Sturmian bounds for H₇⁶⁺ as a piece of the diamond lattice

Nuclei 1–7, each of charge 1, are fixed at (0,1,0), (1,0,1), (2,1,2), (3,2,1), (4,3,2), (5,4,1) and (6,3,0), in units of 1.2/√3. An electron in ℝ³, at distances r₁, …, r₇ from them, has H = −½Δ − 1/r₁ − … − 1/r₇ in atomic units. We enclose its ground energy E.

Bounds are rounded outwards (lower ones down, upper ones up), and the ratios Mv/v up for E's lower bound and down for its upper one. Gaps and percentages of −E come from the printed bounds.

The point group C₂ makes the sites within {1,7}, {2,6} and {3,5} equivalent. The table gives the distances Rᵢⱼ, the potential of the other charges Zⱼ, and ⟨H⟩ (rounded up) in each nucleus's own 1s orbital. Distances, overlaps and matrices are shown rounded, but used unrounded.
site | to 1 | to 2 | to 3 | to 4 | to 5 | to 6 | to 7 | Σ Zⱼ/Rᵢⱼ | 1s energy
1 | 0 | 1.2 | 1.96 | 2.30 | 3.39 | 4.10 | 4.38 | 2.55 | −2.83
2 | 1.2 | 0 | 1.2 | 1.96 | 3.02 | 3.92 | 4.10 | 3.01 | −3.14
3 | 1.96 | 1.2 | 0 | 1.2 | 1.96 | 3.02 | 3.39 | 3.31 | −3.41
4 | 2.30 | 1.96 | 1.2 | 0 | 1.2 | 1.96 | 2.30 | 3.56 | −3.63
Site 4 gives E ≤ −3.63, and merging all 7 units of charge gives E ≥ −24.5.

In the inner product of −½Δ + k²/2, k/rᵢ = Σₙ Pᵢₙ/n, where Pᵢₙ projects on the n² Sturmians of shell n about site i (hydrogen orbitals, all with exponent k). So H ≥ −k²/2 exactly when K = Σ ZᵢPᵢₙ/n is at most k (Birman–Schwinger). Past shell N, replacing 1/n by 1/(N+1) raises K and gives a lower bound on E, while replacing it by 0 gives an upper bound. As Σₙ Pᵢₙ = 1, either leaves a finite matrix.

For N = 1, K ≤ 3.5 + ½Σ ZᵢPᵢ₁, and that sum's nonzero eigenvalues are those of Mᵢⱼ = S(Rᵢⱼ)Zⱼ, with the overlap S(R) = (1+kR)e^(−kR). For a positive v, the top one lies between the least and greatest (Mv)ᵢ/vᵢ (Collatz–Wielandt). At k = 4.1, S(1.2) = 0.043, S(1.96) = 0.0029, S(2.30) = 0.00084 and the rest are under 0.0005. Here are M, with its columns summed over equivalent sites, and a v:
M | 1,7 | 2,6 | 3,5 | 4 | v | Mv/v
1 | 1.000 | 0.043 | 0.003 | 0.001 | 1 | 1.047
2 | 0.043 | 1.000 | 0.043 | 0.003 | 1 | 1.090
3 | 0.003 | 0.043 | 1.003 | 0.043 | 1 | 1.093
4 | 0.002 | 0.006 | 0.086 | 1 | 1 | 1.094
So K ≤ 3.5 + 1.094/2 ≤ 4.1, and E ≥ −8.405.
For the upper bound, K ≥ Σ ZᵢPᵢ₁. At k = 1.85, S(1.2) = 0.350, S(1.96) = 0.123, S(2.30) = 0.075, S(3.02) = 0.025, S(3.39) = 0.014, S(3.92) = 0.0059, S(4.10) = 0.0044 and S(4.38) = 0.0027. Here are M, with its columns summed over equivalent sites, and a v:
M | 1,7 | 2,6 | 3,5 | 4 | v | Mv/v
1 | 1.003 | 0.354 | 0.137 | 0.075 | 4 | 1.976
2 | 0.354 | 1.006 | 0.374 | 0.123 | 6 | 1.925
3 | 0.137 | 0.374 | 1.123 | 0.350 | 8 | 1.865
4 | 0.150 | 0.246 | 0.699 | 1 | 9 | 1.852
So K reaches 1.852 ≥ 1.85, and E ≤ −1.71125.

More shells, with k tuned, give these bounds in interval arithmetic. Only functions invariant under C₂ are needed, as the ground state is positive.
N | functions | tail 7/(N+1) | lower | upper | gap/(−E) | time
1 | 4 | 7/2 | −8.19 | −1.74 | 159% | 20 ms
2 | 18 | 7/3 | −5.17 | −2.57 | 64% | 20 ms
3 | 50 | 7/4 | −4.41 | −3.19 | 30% | 20 ms
4 | 106 | 7/5 | −4.18 | −3.62 | 14% | 30 ms
6 | 320 | 1 | −4.080 | −3.982 | 2.4% | 0.1 s
8 | 716 | 7/9 | −4.066 | −4.036 | 0.74% | 0.7 s
11 | 1774 | 7/12 | −4.0598 | −4.0502 | 0.24% | 5.1 s
From N = 6 to 11 the gap falls like N^−3.8. The upper bound passes site 4's −3.63 by N = 6. An uncertified Ritz calculation in 301 Gaussians gives −4.0564.

A cut only misprices the weight beyond it. Here, uncertified, are the N = 11 trial state's weights ⟨Pᵢₙ⟩ in percent, the Gaussians' ⟨1/rᵢ⟩ = −∂E/∂Zᵢ, and the same derivative of the N = 2 lower bound.
site | n=1 | 2 | 3 | 4 | 5 | 6 | n>6 | ⟨1/rᵢ⟩ | at N=2
1 | 1.7 | 6.8 | 17.4 | 25.7 | 23.2 | 13.3 | 11.9 | 0.452 | 0.964
2 | 6.5 | 15.2 | 23.3 | 23.3 | 16.2 | 8.3 | 7.2 | 0.587 | 1.14
3 | 22.0 | 31.0 | 25.4 | 13.7 | 4.7 | 1.5 | 1.7 | 0.897 | 1.35
4 | 40.6 | 36.1 | 16.7 | 4.6 | 0.9 | 0.4 | 0.7 | 1.16 | 1.46
So ⟨−½Δ⟩ ≈ −4.056 + 2×0.452 + 2×0.587 + 2×0.897 + 1.16 ≈ 0.98. Cutting only some sites from 8 shells to 2 drops the lower bound from −4.066 to −4.475 for {1,7} (10% of −E), −4.347 for {2,6} (6.9%), −4.176 for {3,5} (2.7%) and −4.083 for {4} (0.42%).

Changing the charge of {2,6}, at N = 8:
charge | E
0.25 | [−3.227, −3.209]
0.5 | [−3.499, −3.478]
0.75 | [−3.777, −3.754]
1 | [−4.066, −4.036]
1.25 | [−4.371, −4.330]
1.5 | [−4.708, −4.639]
E is concave in it, with slope −2⟨1/r₂⟩. So the chords from 1 to 0.25 and 1.25 prove 0.53 ≤ ⟨1/r₂⟩ ≤ 0.670.